The C2–C6 spin correlation in pyrimidinium from density matrices under an energy cap

Pyrimidinium, C₄H₅N₂⁺, is the planar ring NH–CH–N–CH–CH–CH, numbered 1 to 6 in that order. The ring atoms lie on a circle in the yz plane, with z pointing from its centre to N1 and numbers increasing from +z towards +y, and outside bonds are radial. It has N1–C2 = 1.35, C2–N3 = 1.31, N3–C4 = 1.34, C4–C5 = 1.41, C5–C6 = 1.39, C6–N1 = 1.35, N–H = 1.01 and C–H = 1.09 Å. Ĥ is the Coulomb Hamiltonian of 6 π electrons (36 more are frozen) in 6 orbitals: π₁² π₂² π₃² of Hartree–Fock (RHF) in cc-pVDZ, and the 3 virtual π combinations closest to the STO-3G space. Its rounded integrals define a finite-basis problem, not the continuum one. Energies are in mEh, with totals counted from E(RHF) = −263.070 Eh. The Fock levels are π₁ −823 (46% on N1), π₂ −659 (41% on N3), π₃ −588 (43% on C5), π₄ −62 (39% on C4), π₅ −4 (32% on C2) and π₆ 200 (25% on C4). Percentages are uncertified weights of orbitals on atoms and, below, of vectors in excitations i → a of the RHF determinant (only the largest are listed).

ψ is the lowest of 175 ¹A′ states (in Cs), and A is the C2–C6 spin correlation, the scalar product of the π spins on the two atoms. Operators are projected on these states. Atomic orbitals are the valence STO-3G functions, projected on the active orbitals and Löwdin-orthogonalized. Enclose ⟨A⟩ in ψ by semidefinite programs over the 372 elements of the one- and two-electron density matrices, given the electron number N, the spin S and an upper bound U on the energy. Bounds are rounded outwards. Widths are taken from the printed bounds; other table entries, intermediate steps and diagnostics use unrounded values.

On the ¹A′ states, verified factorizations give A₋ = −0.75 ≤ A ≤ A₊ = 0.25. Every state has ⟨O†O⟩ ≥ 0 for O ~ aa (D), a†a† (Q) and a†a (G), and ⟨O†O + OO†⟩ ≥ 0 for aaa (T1) and a†aa (T2). For O ~ a†a that keep its spin and spatial symmetry, the eigenstate ψ also obeys 15 Brillouin equations ⟨[Ĥ, O]⟩ = 0 (B) and, being the lowest, stability, ⟨[O†, [Ĥ, O]]⟩ ≥ 0 (St). So ⟨A⟩ lies between the extremes of A over all density matrices that pass these tests and have ⟨Ĥ⟩ ≤ U; no gap is needed. With U = −65.06, from full CI, verified dual solutions give these intervals, whose widths are in units of 0.0330, the distance from RHF's −0.0062 to the uncertified true 0.0268:
conditions | largest block | seconds | energy ≥ | ⟨A⟩ | width
D and occupations ≤ 2 | 21 | 0.24 | −1183 | [−2.26, 1.24] | 110
DQ | 21 | 0.26 | −319 | [−1.51, 0.76] | 69
DQG | 36 | 0.73 | −78 | [−0.07, 0.09] | 4.8
DQG + B | 36 | 0.75 | −78 | [−0.07, 0.09] | 4.8
DQG + T1 + T2 | 216 | 16 | −65.45 | [0.014, 0.039] | 0.76
DQG + T1 + T2 + B | 216 | 16 | −65.45 | [0.015, 0.038] | 0.70

B removes under 3% of the DQG width. It cannot raise the energy bound, since the relaxed set is closed under orbital rotations. T1 and T2 take the distance from that bound to U from 12.94 to 0.39, for which a square-root law predicts a width of 0.16×√(0.39/12.94) ≈ 0.028; it is 0.025. Keeping occupations between 0 and 2, DQG + B gives [−0.12, 0.11] without D, [−0.10, 0.11] without Q and [−1.51, 0.76] without G.

On states of this N and S, with the squares O†O sorted by O's spin, the DQG certificates read, with rounded multipliers, A + 0.07 ⪰ 0.00423(U − Ĥ) + squares, whose mean in ψ includes 37% from singlet G, 28% from triplet G and 16% from singlet D; and 0.09 − A ⪰ 0.00226(U − Ĥ) + squares, whose mean in ψ includes 51% from singlet G, 22% from triplet G and 13% from singlet Q. DQG's extreme one-electron density matrices (uncertified) differ most in:
element | at the minimum | in ψ | at the maximum
π₃–π₅ | 0.074 | 0.037 | 0.008
π₅ | 0.083 | 0.075 | 0.141
π₁–π₆ | 0.001 | 0.013 | 0.054
π₁–π₄ | 0.016 | 0.029 | 0.056
The minimum has |⟨[Ĥ, O]⟩| = 34 for the rotation of π₃ into π₅, and a violated doublet T2 condition, led by a†(π₂) a(π₁) a(π₅). The maximum has |⟨[Ĥ, O]⟩| = 28 for the rotation of π₁ into π₆, and a violated doublet T2 condition, led by a†(π₃) a(π₂) a(π₄).

Looser caps give these intervals, beside the extremes over genuine states under the same cap:
cap U | all ¹A′ states (uncertified) | DQG | DQG + B | DQG + B + St
none | – | [A₋, A₊] | [A₋, A₊] | [A₋, A₊]
0 (RHF) | [−0.18, 0.14] | [−0.26, 0.17] | [−0.25, 0.16] | [−0.25, 0.16]
−61.1 (CISD) | [−0.014, 0.062] | [−0.09, 0.10] | [−0.09, 0.10] | [−0.09, 0.10]
−65.06 (full CI) | [0.0255, 0.0281] | [−0.07, 0.09] | [−0.07, 0.09] | [−0.07, 0.09]

The RHF value, −0.0062, is first excluded by DQG + T1 + T2, and DQG + T1 + T2 + B proves that correlation in this space raises ⟨A⟩ by 0.021 to 0.045. ⟨A⟩ is positive, as DQG + T1 + T2 is the first to prove; RHF has it wrong.